Free energy of the spin-½ anisotropic XY antiferromagnet in a field on the deltoidal trihexagonal lattice with two types of bond at T = 6

The infinite deltoidal trihexagonal lattice has sites A to F in each cell (x,y). With a bare letter meaning cell 0, the bonds of type 1 are the translates of A–B, A–C, A–F(0,−1), B–D(−1,0), B–E, C–D, C–E(1,−1), D–F and E–F; those of type 2 are the translates of B–E(0,−1), C–E and E–F(−1,0). Each site has Pauli matrices X, Y, Z, and H is the sum of 2 XᵢXⱼ + YᵢYⱼ over bonds of type 1, XᵢXⱼ + (1/2) YᵢYⱼ over bonds of type 2 and −Zᵢ over sites. Bound f = −T ln tr e^(−H/T) per site.

Bounds are rounded outwards (lower ones down, upper ones up). Gaps and their scale Δ come from the printed numbers, and Δ is rounded up.

Cover the lattice with copies of a tile of N sites. The product of their Gibbs states gives Nf ≤ −T ln tr e^(−H_tile/T) + ⟨cut bonds⟩ (Gibbs–Bogoliubov). For a lower bound, put bonds related by H's symmetries in one class, and divide each coupling in the tile by the share of its class that the tiles keep. H is then the mean of that tiling's symmetric images, and as f is concave in H, Nf is at least the scaled tile's free energy.

The tile 1 = A, 2 = B, 3 = C, 4 = D, 5 = E, 6 = F has the trace e^(2.39) + e^(2.37) + e^(1.63) + e^(1.38) + e^(1.38) + … ≈ 106.14, and the cut bonds average zero, so f ≤ −4.6647. Scaling 1–2, 1–3, 3–4, 2–5, 4–6, 5–6 by 3/2 and 3–5 by 3 makes the trace e^(3.75) + e^(3.72) + e^(2.38) + e^(2.33) + e^(2.21) + … ≈ 205.88, so f ≥ −5.3273.

Now order the sites by y, then x, then letter. Give each a shield, a few earlier sites, and let h be its bonds to earlier sites plus its field. By strong subadditivity, f is at least the mean over sites of ⟨h⟩ − T[S(site and shield) − S(shield)]. Each term alone is at least −T ln λmax(R), where R is e^(−h/T) traced over the site.
A has the earlier neighbour F(0,−1), and R has eigenvalues 2.164, 2.176. Its shield then grows by E(1,−1), D(−1,0), E(0,−1).
B has the earlier neighbours A, D(−1,0), E(0,−1), and R has eigenvalues 2.061, 2.064, 2.168, 2.171, 2.349, 2.358, 2.849, 2.852. Its shield then grows by F(−1,0).
C has the earlier neighbours A, E(1,−1), and R has eigenvalues 2.028, 2.144, 2.496, 2.612. Its shield then grows by B, F(−1,0).
D has the earlier neighbour C, and R has eigenvalues 2.164, 2.176. Its shield then grows by E(1,−1), B, F(1,−1).
E has the earlier neighbours C, B, F(−1,0), and R has eigenvalues 2.058, 2.060, 2.164, 2.176, 2.198, 2.213, 2.542, 2.544. Its shield then grows by D.
F has the earlier neighbours E, D, and R has eigenvalues 2.028, 2.144, 2.496, 2.612. Its shield then grows by E(2,−1), E(1,−1).
So −ln(2.176 × 2.852 × 2.612 × 2.176 × 2.544 × 2.612) gives f ≥ −5.46. The Markov entropy decomposition instead minimizes that mean over density matrices that agree wherever their images under H's symmetries overlap, with shields grown to k sites. Its gap to the best tiling's f ≤ −4.6647 is given relative to Δ = 0.794, the most that the best lower bound lets f lie below −T ln 2.
k | unknown averages | f ≥ | gap/Δ | time
1 | 95 | −5.2583 | 75% | 0.3 s
2 | 95 | −5.0655 | 50% | 0.2 s
3 | 271 | −4.9911 | 41% | 0.3 s
4 | 1313 | −4.9521 | 36% | 3 s

These are some uncertified averages in the density matrices that attain those bounds.
average | k = 1 | k = 2 | k = 4
⟨XX⟩ on A, B | −0.500 | −0.422 | −0.374
⟨YY⟩ on A, B | −0.115 | −0.152 | −0.144
⟨XX⟩ on B, E | −0.504 | −0.421 | −0.397
⟨YY⟩ on B, E | −0.106 | −0.132 | −0.136
⟨XX⟩ on B, E(0,−1) | −0.503 | −0.412 | −0.294
⟨YY⟩ on B, E(0,−1) | −0.071 | −0.083 | −0.070
⟨Z⟩ on A | 0.124 | 0.133 | 0.136
⟨Z⟩ on B | 0.125 | 0.128 | 0.133
⟨Z⟩ on E | 0.111 | 0.126 | 0.126

With translations as the only lattice symmetry, k = 2 gives −5.1905. For comparison, the high-temperature series −T ln 2 − (73/16)T⁻¹ + (331/128)T⁻³ is no bound. It is set beside the bounds on f here.
T | k = 2 ≥ | tiles ≤ | series
24 | −16.857 | −16.764 | −16.825
12 | −8.764 | −8.574 | −8.696
6 | −5.066 | −4.664 | −4.907
3 | −3.848 | −3.031 | −3.504
3/2 | −3.728 | −2.570 | −3.315